Weighted Anderson clusters for a spin-(½, 1, ½, ½, ½) Heisenberg strip with five sites and two triangles per cell

Each cell n ∈ ℤ has spins aₙ, bₙ, cₙ, dₙ and fₙ of lengths ½, 1, ½, ½ and ½ (ħ = 1), and

H = Σₙ [aₙ·bₙ + 2 (aₙ·cₙ + cₙ·dₙ + cₙ·fₙ + cₙ·aₙ₊₁) + bₙ·cₙ + dₙ·fₙ].

Bound the ground-state energy per cell, e, by sharing each coupling among its copies in a finite cluster, equally and then optimally.

Gaps come from the printed, rounded bounds.

If the translates of K add up to H, then e is at least K's lowest level. All bounds are verified and rounded outwards. On the consecutive sites a₁, b₁, c₁, d₁, f₁, a₂ (written a₁…a₂), equal shares give

K = a₁·b₁ + 2 (a₁·c₁ + c₁·d₁ + c₁·f₁ + c₁·a₂) + b₁·c₁ + d₁·f₁.

The sectors of K begin at −3.368 for total spin ½ (9 multiplets), −3.4163 for 3/2 (10), −2.672 for 5/2 (5) and 3.25 for 7/2 (1). The lowest is a root of 256λ⁴ + 768λ³ − 1184λ² − 2384λ + 1425. So e ≥ −3.417.

On a₁…c₂, equal shares give

K = (1/2) (a₁·b₁ + a₂·b₂ + b₁·c₁ + b₂·c₂) + a₁·c₁ + a₂·c₂ + 2 (c₁·d₁ + c₁·f₁ + c₁·a₂) + d₁·f₁.

The lowest sectors of K begin at −3.420 for total spin 0 (19 multiplets), −3.502 for 1 (43), −3.385 for 2 (40) and −2.910 for 3 (22). So e ≥ −3.502.

The lowest multiplet has ⟨a₁·b₁⟩ = −0.98 and ⟨a₂·b₂⟩ = −0.47; ⟨a₁·c₁⟩ = −0.027 and ⟨a₂·c₂⟩ = −0.076; ⟨b₁·c₁⟩ = −0.13 and ⟨b₂·c₂⟩ = −0.78. To first order, moving part of a positive coupling to a copy with a higher mean raises the level. Optimizing and rounding gives

K = 0.29 a₁·b₁ + 0.71 a₂·b₂ + 1.36 a₁·c₁ + 0.64 a₂·c₂ + 0.73 b₁·c₁ + 0.27 b₂·c₂ + 2 c₁·d₁ + 2 c₁·f₁ + 2 c₁·a₂ + d₁·f₁.

The lowest sectors of K begin at −3.294 for total spin 0, −3.302 for 1, −3.283 for 2 and −2.977 for 3. So e ≥ −3.302. This cluster's −3.298 in the table below uses the shares before rounding.

Matrix-product states of bond dimension χ give e ≤ −3.088 (χ = 2), −3.190 (χ = 4), −3.222 (χ = 8) and −3.230 (χ = 16 to 48). For 12 of the 27 clusters tried, picked by their results, the table has the lower bound with equal shares, that level's total spin, and the bound with optimized shares. A gap is the distance to −3.230 as a fraction of |e| ≈ 3.230.

cluster | spins | states | equal shares | total spin | gap | optimized | gap | time
a₁…a₂ | 6 | 96 | −3.417 | 3/2 | 5.8% | −3.417 | 5.8% | 0.01 s
a₁…b₂ | 7 | 288 | −3.357 | ½ | 3.9% | −3.357 | 3.9% | 0.02 s
c₁…f₂ | 8 | 384 | −3.435 | 3/2 | 6.3% | −3.401 | 5.3% | 0.04 s
d₁…a₃ | 8 | 384 | −3.917 | 3/2 | 21% | −3.417 | 5.8% | 0.02 s
a₁…c₂ | 8 | 576 | −3.502 | 1 | 8.4% | −3.298 | 2.1% | 0.07 s
b₁…d₂ | 8 | 576 | −4.016 | 0 | 24% | −3.532 | 9.3% | 0.08 s
f₁…b₃ | 8 | 576 | −3.357 | degenerate | 3.9% | −3.357 | 3.9% | 0.03 s
c₁…a₃ | 9 | 768 | −3.336 | 0 | 3.3% | −3.297 | 2.1% | 0.06 s
a₁…f₂ | 10 | 2304 | −3.545 | 1 | 9.8% | −3.290 | 1.9% | 0.4 s
a₁…a₃ | 11 | 4608 | −3.316 | 3/2 | 2.7% | −3.262 | 0.99% | 0.3 s
a₁…b₃ | 12 | 13824 | −3.305 | ½ | 2.3% | −3.262 | 0.99% | 3 s
d₁…a₄ | 13 | 18432 | −3.650 | 3/2 | 13% | −3.262 | 0.99% | 3 s

So −3.262 ≤ e ≤ −3.230. The lower bound comes from the row a₁…a₃, by a separate certificate that is not printed. Optimized, a₁…c₂ already beats the −3.305 of twelve spins with equal shares. The cluster b₁…d₂, which cuts a₁·b₁, a₁·c₁ on the left and c₂·f₂, c₂·a₃, d₂·f₂ on the right, leaves an optimized gap of 0.302, which is 4.4 times the 0.068 of a₁…c₂, which cuts c₀·a₁ on the left and c₂·d₂, c₂·f₂, c₂·a₃ on the right. On a₁…f₂ optimizing gains 0.255. With the rest kept equal, reweighting aₙ·bₙ, bₙ·cₙ and dₙ·fₙ alone recovers 52% of the unrounded gain; aₙ·cₙ, cₙ·dₙ and cₙ·fₙ alone, 52% (separate gains need not add up).

On a₁…b₃, the rounded shares below, listed from left to right, prove e ≥ −3.264. This cluster's −3.262 in the table above uses the shares before rounding. At the optimum, some state of the lowest level gives all copies of a term one mean. The means are uncertified.

term | copies' means at equal shares | new shares | common mean at the optimum | trial state
aₙ·bₙ | −0.91, −0.78, −0.90 | 0.12, 0.87, 0.01 | −0.858 | −0.895
aₙ·cₙ | −0.11, −0.07 | 0.62, 1.38 | −0.064 | −0.031
bₙ·cₙ | −0.12, −0.15 | 0.37, 0.63 | −0.143 | −0.137
cₙ·dₙ | −0.42, −0.44 | 1.18, 0.82 | −0.440 | −0.446
cₙ·fₙ | −0.42, −0.44 | 1.18, 0.82 | −0.440 | −0.446
cₙ·aₙ₊₁ | −0.33, −0.33 | 1.43, 0.57 | −0.311 | −0.301
dₙ·fₙ | 0.25, 0.25 | 0.59, 0.41 | 0.250 | 0.250

With coupling J on aₙ·bₙ, bₙ·cₙ and dₙ·fₙ, the cluster a₁…c₂ has these rounded best shares. The upper bounds use χ ≤ 16.

J | equal-share bound | shares of aₙ·bₙ | aₙ·cₙ | bₙ·cₙ | e ≥ | e ≤
0.25 | −3.212 | 0.25, 0 | 2, 0 | 0.25, 0 | −3.013 | −2.923
0.5 | −3.247 | 0.28, 0.22 | 1.78, 0.22 | 0.42, 0.08 | −3.050 | −2.958
1.5 | −4.345 | 0.35, 1.15 | 1, 1 | 1.15, 0.35 | −4.040 | −3.988
2 | −5.5 | 0.4, 1.6 | 1, 1 | 1.7, 0.3 | −5.266 | −5.230